Local energies for the Ising model in a tilted field on a triangle with a tail

The bonds ⟨ij⟩ are 1–2, 1–3, 2–3, 3–4. With Pauli matrices, H = Σ J ZᵢZⱼ − Σ h Xᵢ − Σ b Zᵢ. Enclose the lowest eigenvalue E₀ for
  (a) J = −1; h = 4; b = 3
  (b) J = −1; h = 3; b = 1

Bounds are rounded outwards (lower ones down, upper ones up). Percentages come from the rounded numbers as printed.

(a) No off-diagonal element is positive, so by Perron–Frobenius some ground state is nonnegative and has every symmetry. Up to the site permutation (1 2), the amplitudes (with their weights) are ψ₁ on ↑↑↑↑ (1), ψ₂ on ↓↑↑↑ (2), ψ₃ on ↑↑↓↑ (1), ψ₄ on ↑↑↑↓ (1), ψ₅ on ↓↓↑↑ (1), ψ₆ on ↓↑↓↑ (2), ψ₇ on ↓↑↑↓ (2), ψ₈ on ↑↑↓↓ (1), ψ₉ on ↓↓↓↑ (1), ψ₁₀ on ↓↓↑↓ (1), ψ₁₁ on ↓↑↓↓ (2), ψ₁₂ on ↓↓↓↓ (1). The weight w counts the configurations that share an amplitude. H is symmetric for the squared norm Σ wψ², and ⟨H⟩ = Σ wψ(Hψ)/Σ wψ². On the amplitudes, H acts as
  (Hψ)₁ = −16ψ₁ − 8ψ₂ − 4ψ₃ − 4ψ₄
  (Hψ)₂ = −4ψ₁ − 6ψ₂ − 4ψ₅ − 4ψ₆ − 4ψ₇
  (Hψ)₃ = −4ψ₁ − 4ψ₃ − 8ψ₆ − 4ψ₈
  (Hψ)₄ = −4ψ₁ − 8ψ₄ − 8ψ₇ − 4ψ₈
  (Hψ)₅ = −8ψ₂ − 4ψ₉ − 4ψ₁₀
  (Hψ)₆ = −4ψ₂ − 4ψ₃ + 2ψ₆ − 4ψ₉ − 4ψ₁₁
  (Hψ)₇ = −4ψ₂ − 4ψ₄ + 2ψ₇ − 4ψ₁₀ − 4ψ₁₁
  (Hψ)₈ = −4ψ₃ − 4ψ₄ − 8ψ₁₁
  (Hψ)₉ = −4ψ₅ − 8ψ₆ + 4ψ₉ − 4ψ₁₂
  (Hψ)₁₀ = −4ψ₅ − 8ψ₇ + 8ψ₁₀ − 4ψ₁₂
  (Hψ)₁₁ = −4ψ₆ − 4ψ₇ − 4ψ₈ + 6ψ₁₁ − 4ψ₁₂
  (Hψ)₁₂ = −4ψ₉ − 4ψ₁₀ − 8ψ₁₁ + 8ψ₁₂
The row sums are −32, −22, −20, −24, −16, −14, −14, −16, −12, −8, −10, −8, so E₀ ≥ −32 (Gershgorin).

For any positive ψ, the lowest level is a weighted average of the entry-by-entry ratios Hψ/ψ, as the overlap of ψ with that nonnegative ground state shows. So the least ratio is a lower bound (Barta), while ⟨H⟩ is an upper bound. ψ = (4, 2, 2, 2, 1, 1, 1, 1, 1, 1, 1, 1) gives Hψ = (−96, −40, −36, −44, −24, −22, −22, −24, −12, −8, −10, −8), with ratios −24, −20, −18, −22, −24, −22, −22, −24, −12, −8, −10, −8. The least gives E₀ ≥ −24, and ⟨H⟩ = (−384 − 160 − 72 − 88 − 24 − 44 − 44 − 24 − 12 − 8 − 20 − 8)/(16 + 8 + 4 + 4 + 1 + 2 + 2 + 1 + 1 + 1 + 2 + 1) = −888/43 ≤ −20.6511.

ψ = (20, 8, 7, 9, 4, 4, 4, 4, 3, 2, 2, 2) gives Hψ = (−448, −176, −156, −200, −84, −72, −76, −80, −44, −40, −44, −20), with ratios of about −22.4, −22, −22.29, −22.22, −21, −18, −19, −20, −14.67, −20, −22, −10. The least gives E₀ ≥ −112/5 = −22.4, and ⟨H⟩ = (−8960 − 2816 − 1092 − 1800 − 336 − 576 − 608 − 320 − 132 − 80 − 176 − 40)/(400 + 128 + 49 + 81 + 16 + 32 + 32 + 16 + 9 + 4 + 8 + 4) ≤ −21.7406.

Hence −22.4 ≤ E₀ ≤ −21.7406, a gap of 11% of the trial energy's depth below the best unsymmetrized configuration (at −16). Numerically (uncertified) E₀ ≈ −21.9058, so the lower bound has 75% of the slack.

(b) Now
  (Hψ)₁ = −8ψ₁ − 6ψ₂ − 3ψ₃ − 3ψ₄
  (Hψ)₂ = −3ψ₁ − 2ψ₂ − 3ψ₅ − 3ψ₆ − 3ψ₇
  (Hψ)₃ = −3ψ₁ − 6ψ₆ − 3ψ₈
  (Hψ)₄ = −3ψ₁ − 4ψ₄ − 6ψ₇ − 3ψ₈
  (Hψ)₅ = −6ψ₂ − 3ψ₉ − 3ψ₁₀
  (Hψ)₆ = −3ψ₂ − 3ψ₃ + 2ψ₆ − 3ψ₉ − 3ψ₁₁
  (Hψ)₇ = −3ψ₂ − 3ψ₄ + 2ψ₇ − 3ψ₁₀ − 3ψ₁₁
  (Hψ)₈ = −3ψ₃ − 3ψ₄ − 6ψ₁₁
  (Hψ)₉ = −3ψ₅ − 6ψ₆ − 3ψ₁₂
  (Hψ)₁₀ = −3ψ₅ − 6ψ₇ + 4ψ₁₀ − 3ψ₁₂
  (Hψ)₁₁ = −3ψ₆ − 3ψ₇ − 3ψ₈ + 2ψ₁₁ − 3ψ₁₂
  (Hψ)₁₂ = −3ψ₉ − 3ψ₁₀ − 6ψ₁₁
The row sums are −20, −14, −12, −16, −12, −10, −10, −12, −12, −8, −10, −12, so E₀ ≥ −20.

ψ = (6, 3, 3, 4, 2, 2, 2, 3, 2, 2, 2, 2) gives Hψ = (−87, −42, −39, −55, −30, −26, −29, −33, −24, −16, −23, −24), with ratios −14.5, −14, −13, −13.75, −15, −13, −14.5, −11, −12, −8, −11.5, −12. The least gives E₀ ≥ −15, and ⟨H⟩ = (−522 − 252 − 117 − 220 − 60 − 104 − 116 − 99 − 48 − 32 − 92 − 48)/(36 + 18 + 9 + 16 + 4 + 8 + 8 + 9 + 4 + 4 + 8 + 4) = −855/64 ≤ −13.3593.

ψ = (19, 9, 8, 12, 6, 5, 6, 6, 5, 4, 4, 4) gives Hψ = (−266, −126, −105, −159, −81, −68, −75, −84, −60, −50, −55, −51), with ratios −14, −14, −13.125, −13.25, −13.5, −13.6, −12.5, −14, −12, −12.5, −13.75, −12.75. The least gives E₀ ≥ −14, and ⟨H⟩ = (−5054 − 2268 − 840 − 1908 − 486 − 680 − 900 − 504 − 300 − 200 − 440 − 204)/(361 + 162 + 64 + 144 + 36 + 50 + 72 + 36 + 25 + 16 + 32 + 16) = −6892/507 ≤ −13.5936.

Hence −14 ≤ E₀ ≤ −13.5936, a gap of 7.3% of the trial energy's depth below the best unsymmetrized configuration (at −8). Numerically E₀ ≈ −13.6285, so the lower bound has 91% of the slack.